Weighted clusters for the spin-1/2 Heisenberg model on the pendant-spin kagome lattice, J = (1, 1)

Spins 1/2 sit on the infinite kagome lattice with one extra site hanging from every site. Its 2D cell has six sites (A1 to A3, B1 to B3), and A2(0,1) is A2 shifted by (0,1) cells. Each cell's nine bonds form two symmetry classes:
class 1, J₁ = 1: A1–A2, A1–A2(0,1), A1–A3, A1–A3(−1,1), A2–A3, A2–A3(−1,0) (making a connected net)
class 2, J₂ = 1: A1–B1, A2–B3, A3–B2 (to the pendant sites, making dimers)
H = Σ J Sᵢ·Sⱼ counts each bond once, with ħ = 1. Bound the ground-state energy per site, e.

Bounds are rounded outwards (lower ones down, upper ones up). Unless stated otherwise, gaps and percentages come from the printed numbers.

Let c₁, c₂ be the means of ⟨S·S⟩ over each class. Then e = c₁ + 0.5 c₂. Adding angular momenta shows 2c₁ + c₂ ≥ −5/4 on a three-arm star (A1, A2, A3, B1). Multiplying by 0.5 gives e ≥ −0.6250.

Any state bounds e from above. These repeat a unit along the given cell vectors, perhaps with commuting or disjoint gates on top, so that interval arithmetic can evaluate them on the infinite lattice.
optimized unit | repeated by | e ≤
six unentangled spins | (1,0) (0,1) | −0.25 + 10⁻⁶
six spins with 9 commuting gates exp(−iθSᶻSᶻ), one a bond, in local axes | (1,0) (0,1) | −0.3915
two 12-site clusters | (2,0) (0,2) | −0.4250
two 12-site clusters joined by four 4-site gates | (2,0) (0,2) | −0.4443

For Anderson's cluster bound, spread one cell's total couplings, 6 for c₁ and 3 for c₂, over the matching terms in a cluster, to make an operator W. Averaged over its symmetry copies, ⟨W⟩ = 6e in the ground state, so e ≥ λ/6 for its lowest eigenvalue λ. The weights can be tuned, and other terms added with weights that cancel over equivalent places, since neither changes that average. These are six of 43 clusters tried with tuned weights, each the best trade-off of bound and simplicity in its size range, except V, picked as a weaker contrast:
I, A1 with four of its five neighbours: A1, A2, A3, A2(0,1), B1
II, a class-1 triangle with five of its nine neighbours: A1, A2, A3, B3, A1(0,−1), A3(−1,0), B1, B2
III, a class-1 bond with its seven neighbours and one further site: A1, A2, A3, B2, A3(−1,0), A3(−1,1), A1(0,−1), A2(0,1), B1, B3
IV, a class-1 triangle with its nine neighbours: A1, A2, A3, B1, B2, B3, A1(0,−1), A2(1,0), A2(0,1), A3(−1,0), A1(1,−1), A3(−1,1)
V, A1 with four of its five neighbours and eight further sites: A1, A2, A3, A2(0,1), A3(−1,1), A2(1,0), A3(−1,0), A3(0,1), A2(−1,1), A1(1,0), A1(−1,0), B1(1,0), B1(−1,0)
VI, a class-1 triangle with its nine neighbours and two further sites: A1, A2, A3, B3, A1(0,−1), A3(−1,0), A1(1,−1), A3(−1,1), A2(1,0), A2(0,1), B1, B2, A1(1,0), A3(0,1)

The table has certified lower bounds on e, with the number of free weights in brackets. The gap is from a row's best bound to the best trial state's energy, relative to that energy's magnitude, 0.4443.
cluster | sites | bonds by class | equal weights | tuned weights | added pair terms | added four-site terms | gap | seconds
I | 5 | 4+1 | −0.5916 | −0.4963 (3) | −0.4892 (5) | −0.4867 (8) | 9.5% | <0.1
II | 8 | 6+3 | −0.5417 | −0.4686 (4) | −0.4661 (8) | −0.4625 (33) | 4.1% | 0.2
III | 10 | 9+3 | −0.5614 | −0.4639 (5) | −0.4630 (14) | −0.4622 (118) | 4.0% | 2
IV | 12 | 12+3 | −0.5739 | −0.4635 (2) | −0.4629 (3) | −0.4622 (13) | 4.0% | 0.6
V | 13 | 14+2 | −0.6525 | −0.5665 (3) | −0.5561 (9) | not run | 25% | 0.7
VI | 14 | 15+3 | −0.6004 | −0.4633 (9) | −0.4622 (34) | not run | 4.0% | 4
On III, tuned weights close 83% of the gap from −0.5614, added pair terms 0.77% and added four-site terms 0.68%. The 12 sites of IV beat the 13 of V by 0.0939.

Number the sites of III from 1 to 10. Each row's terms share its weight evenly.
for | terms | equal weight | mean in a ground state of that W | tuned weight
c₁ | 1–2 | 2/3 | −0.112 | 1.3
c₁ | 1–3, 2–3 | 4/3 | −0.112 | 1.82
c₁ | 1–6, 2–5 | 4/3 | 0.000 | 1.26
c₁ | 1–8, 2–7 | 4/3 | 0.000 | 1.27
c₁ | 5–7, 6–8 | 4/3 | −0.750 | 0.35
c₂ | 1–9, 2–10 | 2 | −0.715 | 2.91
c₂ | 3–4 | 1 | −0.715 | 0.09
Equal weights let c₁ be −0.750 on 5–7 but 0.000 on the equivalent 1–6. Tuning gives these two terms the weights 0.18 and 0.63, and both means become −0.154 in a mixture of the tuned W's lowest states. For total Sᶻ = 0, 1, 2, 3, 4, W's lowest levels are −2.7840, −2.7840, −2.7609, −2.7065, −1.1298, and no other sector goes below the least of them. With these rounded weights, interval Cholesky factorization proves W ≥ −2.7840, so e ≥ −0.4640. The table's −0.4639 comes from a separate certificate, with the weights tuned to seven decimals.

That optimum still tells apart operators that the lattice makes equivalent. Added terms equalize the sets (a) and (b) in turn, each the best of up to four tried, using five of the nine further free weights.
set | added terms | mean just before its turn | weight
(a) | S·S on 1–5, 2–6 | 0.080 | 0.036
(a) | S·S on 3–7, 3–8 | 0.050 | −0.036
(b) | S·S on 1–4, 2–4 | 0.117 | −1.029
(b) | S·S on 1–10, 2–9 | 0.121 | 0.005
(b) | S·S on 3–9, 3–10 | 0.118 | 0.007
(b) | S·S on 5–10, 6–9 | 0.123 | 0.506
(b) | S·S on 7–10, 8–9 | 0.125 | 0.511
The seven earlier weights are now 1.413, 1.315, 1.511, 1.495, 0.266, 2.873, 0.127. With this rounding, W ≥ −2.7785, so e ≥ −0.4631, a gain of 0.0009. With unrounded weights, the two steps bring 14% and 86% of the gain. The table's −0.4630 comes from a separate certificate, with all 14 free weights tuned to seven decimals.

The best lower bound is the table's entry for III with added four-site terms, whose certificate isn't printed. So −0.4622 ≤ e ≤ −0.4443, which is 0.1943 to 0.2122 below the unentangled state's −0.25. Diagonalizing 18 sites with periods (1,1) (1,−2) gives an uncertified −0.4563.
uncertified mean | optimum of cluster III | best trial state | difference × coefficient in e
c₁ | −0.1502 | −0.1187 | 0.0315
c₂ | −0.6240 | −0.6513 | −0.0137
The last column adds up to 0.0178, which differs from cluster III's gap of 0.0179 owing to rounding.

Retuning cluster IV, without added terms, at other values of J₂ gives these bounds, beside its uncertified means:
J₂ | e ≥ | c₁ | c₂
0.25 | −0.2654 | −0.22 | −0.40
0.5 | −0.3220 | −0.20 | −0.50
0.75 | −0.3891 | −0.18 | −0.57
1.25 | −0.5430 | −0.14 | −0.65
1.5 | −0.6260 | −0.12 | −0.68
2 | −0.7987 | −0.10 | −0.70
Used as a trial state at another J₂, the original ground state has energy e + (0.5 c₂)(J₂ − 1), which can't be below that row's bound. Since e ≤ −0.4443, J₂ = 2 gives c₂ ≥ (−0.7987 + 0.4443)/0.5 ≥ −0.709 and J₂ = 0.5 gives c₂ ≤ (−0.3220 + 0.4443)/(−0.25) ≤ −0.489.